Ising model on the trellis lattice, with J₁, J₂, J₂′, W₁, W₂ and h

The infinite trellis lattice has sites (0,0), (0,1), repeated with periods (2,0) and (1,2), with metric R² = x² + 3y². Each site has a spin σ = ±1, and H = Σ J σᵢσⱼ + Σ W σᵢσⱼσₖ − Σ h σᵢ, counting each pair once, with couplings labelled by symmetry class. W₁ acts on every image of the equilateral triangle (1,−1), (0,0), (2,0) (1 per site). W₂ acts on every image of the right triangle (0,0), (2,0), (0,1) (2 per site).

class | R² | example | pairs per site
1 | 3 | (0,0) to (0,1) | 1/2
2 | 4 | (1,−1) to (0,0) | 1
2′ | 4 | (0,0) to (2,0) | 1

Bound the ground-state energy per site, E₀, for (J₁, J₂, J₂′, W₁, W₂, h) = (−8, −3, 1, 3, 1, 5), (−12, 3, 2, −4, 3, 5) and (20, −8, 14, −6, 4, 37).

With spatial averages M = ⟨σ⟩, C = ⟨σᵢσⱼ⟩ and T = ⟨σᵢσⱼσₖ⟩, the energy per site is E = (1/2)J₁C₁ + J₂C₂ + J₂′C₂′ + W₁T₁ + 2W₂T₂ − hM. An inequality that holds in every state of a small cluster can be averaged over all the cluster's symmetry images. That makes it a linear constraint on these moments in any configuration, periodic or not. Below, a, b, c, … are the values on a cluster's sites, in order, and brackets give the classes of their pairs. Each step adds a constraint that the last optimum violates, and minimizes E again. The steps were picked from a wider search, with the final certificate known.

For (−8, −3, 1, 3, 1, 5), E = −5M − 4C₁ − 3C₂ + C₂′ + 3T₁ + 2T₂. Term by term, E ≥ −18 at the moments (M, C₁, C₂, C₂′, T₁, T₂) = (1, 1, 1, −1, −1, −1).
On the pair a (0,0), b (2,0) [in class 2′], L₁ = ⟨(1−a)(1−b)⟩ = 1 − 2M + C₂′ ≥ 0. It was −2 at the last optimum; now linear programming gives E ≥ −16 at (1, 1, 1, 1, −1, −1).
On the right triangle a (0,0), b (2,0), c (0,1) [ac in class 1; abc in T₂], ⟨(1−a)(1−b)(1+c) + (1+a)(1−b)(1−c)⟩ = 2 − 2M − 2C₁ + 2T₂, so L₂ = 1 − M − C₁ + T₂ ≥ 0. It was −2; now E ≥ −12 at (1, 1, 1, 1, −1, 1).
On (1,−1), (0,0), (2,0) [ab, ac in class 2; bc in 2′; abc in T₁], L₃ = ⟨(1+a)(1−b)(1−c)⟩ = 1 − M − 2C₂ + C₂′ + T₁ ≥ 0. It was −2; now E ≥ −9 at (1, 1, 0, 1, −1, 1).
On (1,−1), (0,0), (2,0) [bc in class 2′; abc in T₁], ⟨(1−a)(1−b)(1+c) + (1−a)(1+b)(1−c)⟩ = 2 − 2M − 2C₂′ + 2T₁, so L₄ = 1 − M − C₂′ + T₁ ≥ 0. It was −2; now E ≥ −22/3 at (1/3, 1, −1/3, −1/3, −1, 1/3).
The certificate is E + 22/3 = (1/3)L₁ + 2L₂ + (3/2)L₃ + (5/6)L₄ + 2(1 − C₁) + (2/3)(1 + T₁), in which no term is negative. From above, a search of periodic cells suggests σ = −1 only where x ≡ 0 mod 3 (6-site cell). Per cell 0 of 3, 4 of 6 and 4 of 6 pairs are antiparallel, which matches the optimum, so E₀ = −22/3.
Relative to the ordering energy (a uniformly random configuration’s energy minus this one’s), 22/3, the gap went 145%, 118%, 64%, 23%, 0, and dropping one constraint reopens it to 9.1% (L₁), 36% (L₂), 55% (L₃) or 23% (L₄). For general couplings the multipliers are (J₂ + J₂′ − 2W₂ + h)/3 on L₁, 2W₂ on L₂, −J₂/2 on L₃, (2h − J₂ − 4J₂′ − 4W₂)/6 on L₄, (−J₁ − 4W₂)/2 on (1 − C₁) and (2J₂ + 2J₂′ + 3W₁ + 2W₂ − h)/3 on (1 + T₁). Varying h alone, the proof holds for 4 ≤ h ≤ 7. Above 7 the structure is beaten by σ = +1 everywhere, with moments (1, 1, 1, 1, 1, 1).

For (−12, 3, 2, −4, 3, 5), E = −5M − 6C₁ + 3C₂ + 2C₂′ − 4T₁ + 6T₂. With L₁ to L₄, E ≥ −16 at (−1, 1, −1, −1, 1, −1).
On (1,−1), (0,0), (2,0) [ab, ac in 2; bc in 2′], ⟨(a+b+c)²⟩ = 3 + 4C₂ + 2C₂′ ≥ 1, as the sum is odd, so L₅ = 1 + 2C₂ + C₂′ ≥ 0. It was −2; now E ≥ −13 at (−1, 1, 0, −1, 1, −1).
On the sites of L₁, L₆ = ⟨(1+a)(1+b)⟩ = 1 + 2M + C₂′ ≥ 0. It was −2; now E ≥ −12 at (0, 1, 0, −1, 1, 0).
The certificate is E + 12 = 6L₂ + (3/2)L₅ + (1/2)L₆ + 4(1 − T₁). Take σ = +1 only where x ≡ 0 mod 3 (6-site cell). Per cell 0 of 3, 4 of 6 and 4 of 6 pairs are antiparallel, and the moments are (−1/3, 1, −1/3, −1/3, 1, −1/3), so E₀ = −12.
Relative to the ordering energy, 12, the gap went 33%, 8.3%, 0, and dropping one constraint reopens it to 83% (L₂), 25% (L₅) or 8.3% (L₆). The simpler choice of σ = −1 only where 2x − y ≡ 0, 7 mod 8 (4-site cell) has moments (0, 1, 0, −1, 0, 0), so the certificate's nonzero term is 1 − T₁ = 1, and it lies 4·1 = 4 above the lower bound.

For (20, −8, 14, −6, 4, 37), E = −37M + 10C₁ − 8C₂ + 14C₂′ − 6T₁ + 8T₂. With L₁ to L₆, E ≥ −55 at (1, −1, 1, 1, 1, −1).
On (0,0), (0,1) [in class 1], L₇ = ⟨(1−a)(1−b)⟩ = 1 − 2M + C₁ ≥ 0. It was −2; now E ≥ −42 at (0, −1, 1/2, −1, 1, −1).
On the sites of L₅, (b+c−a)² ≥ 1 gives L₈ = 1 − 2C₂ + C₂′ ≥ 0. It was −1; now E ≥ −38 at (0, −1, 0, −1, 1, −1).
On the sites of L₃, L₉ = ⟨(1−a)(1−b)(1−c)⟩ = 1 − 3M + 2C₂ + C₂′ − T₁ ≥ 0. It was −1; now E ≥ −101/3 at (1/3, −1/3, 1/2, 0, 1, −1).
On (0,0), (2,0), (0,1) [ab in class 2′; abc in T₂], ⟨(1−a)(1+b)(1−c) + (1+a)(1−b)(1−c)⟩ = 2 − 2M − 2C₂′ + 2T₂, so L₁₀ = 1 − M − C₂′ + T₂ ≥ 0. It was −1/3; now E ≥ −167/5 at (1/5, −3/5, 2/5, −1/5, 1, −1).
On the sites of L₃, L₁₁ = ⟨(1−a)(1+b)(1+c)⟩ = 1 + M − 2C₂ + C₂′ − T₁ ≥ 0. It was −4/5; now E ≥ −33 at (1/3, −1/3, 1/3, −1/3, 1/3, −1).
On the rectangle a (0,0), b (2,0), c (0,1), d (2,1), add these lines, whose means follow the arrows:
  ab + cd → 2C₂′
  abc + abd + acd + bcd → 4T₂
Over 2⁴ states the least sum is −2, so L₁₂ = 1 + C₂′ + 2T₂ ≥ 0. It was −4/3; now E ≥ −59/2 at (1/2, 0, 1/2, 0, 1/2, −1/2).
The certificate is E + 59/2 = (43/8)L₁ + (11/4)L₂ + (51/4)L₇ + L₉ + 5L₁₁ + (21/8)L₁₂. Take σ = −1 only at (1,−1), (0,0), with periods (4,0), (2,4) (8-site cell). Per cell 2 of 4, 2 of 8 and 4 of 8 pairs are antiparallel, which matches the optimum, so E₀ = −59/2.
Relative to the ordering energy, 59/2, the gap went 86%, 42%, 29%, 14%, 13%, 12%, 0, and dropping one constraint reopens it to 34% (L₇), 3.4% (L₉), 2.0% (L₁₁) or 12% (L₁₂). Dropping just L₁ or L₂ costs nothing. For general couplings the multipliers are (6J₂′ + 7W₁ + h − J₁ − J₂ − 6W₂)/8 on L₁, (2W₂ + h − J₁ − J₂ − 2J₂′ − W₁)/4 on L₂, (J₁ − J₂ − 2J₂′ − W₁ + 2W₂ + h)/4 on L₇, (J₂ − 2W₁)/4 on L₉, (−J₂ − 2W₁)/4 on L₁₁ and (J₁ + J₂ + 2J₂′ + W₁ + 6W₂ − h)/8 on L₁₂. Varying h alone, the proof holds for 26 ≤ h ≤ 58. Below 26 the structure is beaten by σ = −1 only where 2x − y ≡ 0, 3 mod 8 (4-site cell), with moments (0, −1, 0, −1, 0, 0). Above 58 it is beaten by σ = +1 everywhere, with moments (1, 1, 1, 1, 1, 1).

The searches whose results were kept took 0.6 s.